He⁺ in a slab of width 3.3 and in an electric field of 4: a lower bound from the local energy, built term by term

An electron moves at distance r from a nucleus of charge 2 fixed at the origin. An electric field of 4 is parallel to z. A hard wall confines it to −0.3 ≤ z ≤ 3. E is the ground-state energy. In atomic units
  H = −∇²/2 + V, with V = 4z − 2/r.
A large variational calculation gives E ≈ 1.09088 (computed). The task is to prove a lower bound without a basis set.

The configurations are |z| ≤ r with −0.3 ≤ z ≤ 3. The lowest state is unique and has no nodes, so it is a function of r and z. With Δ = ∇²,
  |∇r|² = 1, |∇z|² = 1, ∇r·∇z = z/r, Δr = 2/r, Δz = 0.

The local energy of φ = exp(−S) is
  W = Hφ/φ = V + ΔS/2 − |∇S|²/2.
For any state ψ of this form, integration by parts gives ⟨ψ|H − W|ψ⟩ = ∫|∇ψ − ψ∇φ/φ|²/2 ≥ 0, so E ≥ inf W (Barta's inequality). Here S must be finite inside the region. It may have cusps, but no kink across a surface, which would add a delta function to W. W is concave in the coefficients of S, so optimizing them is a convex problem with one constraint for each configuration, and only a few constraints are active. Adding a multiple of f to S changes W at the rate Δf/2 − ∇S·∇f. It can raise the best bound by at most its coefficient times the sum of these rates, weighted by the active constraints' Lagrange multipliers. Limits are for ε → 0⁺. Where W diverges, the constraint is that its leading coefficient is not negative, and the rates are those of that coefficient. The rates use the printed coefficients. Multipliers and optimized values are only computed. The multipliers add up to 1, apart from those where W diverges, and negligible ones are left out. “Proved” means that W ≥ the bound, with its denominators cleared, was verified rigorously for all configurations by Bernstein subdivision. Proved bounds are rounded down, and the gaps and their percentages come from the bounds and E as printed.

Start with S = αr + βz + γ ln(0.3 + z) + δ ln(3 − z), for which
  W = (α − 2)/r − α²/2 + 4z − δ/(2(3 − z)²) − γ/(2(0.3 + z)²) − (β − δ/(3 − z) + γ/(0.3 + z))²/2 − αz(β − δ/(3 − z) + γ/(0.3 + z))/r.
With δ = 0, γ = −0.7, β = 1.18 and α = 2.16, E ≥ −0.2 is proved, which leaves a gap of 1.3 to the computed E.
At the optimum, the active constraints are:
  (1) r = 0.52, z = 0.52 (along +z): multiplier 0.41
  (2) r = 1/ε + 0.24, z = 0.24 (far away, at 90° to +z): multiplier 0.37
  (3) r = 0.11, z = −0.11 (along −z): multiplier 0.22
  (4) r = 3, z = 3 − ε (at the wall, along +z): ε²W → −δ²/2 − δ/2, multiplier 0.025
Constraint (1) lies on r = z, where
  W = (α − 2)/z + 4z − δ/(2(3 − z)²) − γ/(2(0.3 + z)²) − (α + β − δ/(3 − z) + γ/(0.3 + z))²/2.

Each new term comes from a scan of simple ones, with constants sized from the variational wave function. Every candidate in turn is added, with all the coefficients roughly optimized, and one is picked by how much of the gap it closes, with a penalty for a long Δf. The other candidates shown are sampled afterwards, favouring those that gain, but leaving out any that beat it or nearly tie. Pairs of the candidates shown are tried too, though some may be skipped. A pair is kept only if it looks clearly better than those tried that include the term picked and have no tiny coefficient. The search also tries dropping a term that it added earlier, or changing any constant in it. These tries are reported only when they are adopted.

Round 1. About 45 candidates are tried for a term ηf, including these:
  f = z²/r, Δf = 2/r − 4z²/r³.
  f = z/(0.2 + r), Δf = 2z/(0.2 + r)³ − 4z/(r(0.2 + r)²).
  f = z/(1 + r), Δf = 2z/(1 + r)³ − 4z/(r(1 + r)²).
  f = ln(0.3 + r + z), Δf = 60/(r(3 + 10r + 10z)²).
With all the coefficients optimized again:
  f | rates at (1), (2), (3), (4) | weighted sum | best η | bound
  z²/r | −4.4, 0, −14, 0 | −4.9 | −0.11 | 0.17
  z/(0.2 + r) | −3.4, 0, 27, 0 | 4.5 | 0.12 | 0.12
  z/(1 + r) | −1.8, 0, 5.3, 0 | 0.43 | 0.49 | −0.08
  ln(0.3 + r + z) | −3.4, 0, 30, 0 | 5.2 | 0.26 | 0.39
Keep ln(0.3 + r + z), so that S = αr + βz + γ ln(0.3 + z) + δ ln(3 − z) + η ln(0.3 + r + z).
With η = 0.26, δ = −0.8, γ = −0.8, β = 0.4 and α = 1.74, E ≥ 0.36 is proved, which leaves a gap of 0.73.
At the optimum, the active constraints are:
  (1) r = 0.8, z = 0.19 (at 76° to +z): multiplier 0.4795
  (2) r = 0.36, z = 0.36 (along +z): multiplier 0.43
  (3) r = 0.175, z = −0.175 (along −z): multiplier 0.09
  (4) r = 3, z = 2.9 (at 15° to +z): multiplier 0.0005
Constraint (3) lies on r = −z, where
  W = −(3α + 10η − 6)/(3z) + 4z − δ/(2(3 − z)²) − γ/(2(0.3 + z)²) − (α − β + δ/(3 − z) − γ/(0.3 + z))²/2.

Round 2. About 45 candidates are tried for a term ζf, including these:
  f = z³/(2 + r)², Δf = 6z/(2 + r)² − 16z³/(r(2 + r)³) + 6z³/(2 + r)⁴.
  f = z³/(1 + r)², Δf = 6z/(1 + r)² − 16z³/(r(1 + r)³) + 6z³/(1 + r)⁴.
  f = z/(0.2 + r²), Δf = 8r²z/(0.2 + r²)³ − 10z/(0.2 + r²)².
  f = z²/r.
  f = z/(2 + r²), Δf = 8r²z/(2 + r²)³ − 10z/(2 + r²)².
With all the coefficients optimized again:
  f | rates at (1), (2), (3), (4) | weighted sum | best ζ | bound
  z³/(2 + r)² | 0.075, 0.010, 0.050, −6.3 | 0.042 | 2.6 | 0.44
  z³/(1 + r)² | 0.18, −0.089, 0.21, −8.4 | 0.063 | 0.34 | 0.40
  z/(0.2 + r²) | 0.574, −12.5, 38.5, 0.879 | −1.6 | −0.011 | 0.40
  z²/r | 1.3, −4.5, −13, −10 | −2.5 | −0.15 | 0.50
  z/(2 + r²) | 0.075, −1.1, 3.8, 0.45 | −0.095 | −2.1 | 0.55
Keep z/(2 + r²), so that S = αr + βz + γ ln(0.3 + z) + δ ln(3 − z) + η ln(0.3 + r + z) + ζz/(2 + r²).
With ζ = −2, η = 0.35, δ = −0.6, γ = −0.85, β = 1.42 and α = 1.55, E ≥ 0.53 is proved, which leaves a gap of 0.56.
At the optimum, the active constraints are:
  (1) r = 1.13, z = 0.37 (at 71° to +z): multiplier 0.449
  (2) r = 0.386, z = 0.166 (at 65° to +z): multiplier 0.32
  (3) r = 0.25, z = 0.25 (along +z): multiplier 0.16
  (4) r = 0.185, z = −0.185 (along −z): multiplier 0.07
  (5) r = 2.86, z = 2.86 (along +z): multiplier 0.001

Round 3. Try other constants in the term ln(0.3 + r + z), written as ln(k + r + z):
  k = 0.05: 0.62
  k = 0.1: 0.68
  k = 1: 0.35
  k = 2: 0.23
Keep k = 0.1, so that S = αr + βz + γ ln(0.3 + z) + δ ln(3 − z) + η ln(0.1 + r + z) + ζz/(2 + r²).
With ζ = −1.3, η = 0.2, δ = −0.6, γ = −0.94, β = 1.33 and α = 1.7, E ≥ 0.67 is proved, which leaves a gap of 0.42.

So far, S = 1.7r + 1.33z − 0.94 ln(0.3 + z) − 0.6 ln(3 − z) + 0.2 ln(0.1 + r + z) − 1.3z/(2 + r²)
gives E ≥ 0.67. The gap is 33% of the first one.

The search went further. Those steps are left out, as each gained little or was not proved, but they did lead to a better bound. The best one proved is E ≥ 0.72, which leaves a gap of 0.37, and comes from
  S = 1.74r + 1.31z − 0.94 ln(0.3 + z) − 0.6 ln(3 − z) + 0.15 ln(0.1 + r + z) − z/(2 + r²) − 0.01 ln(0.05 + z²).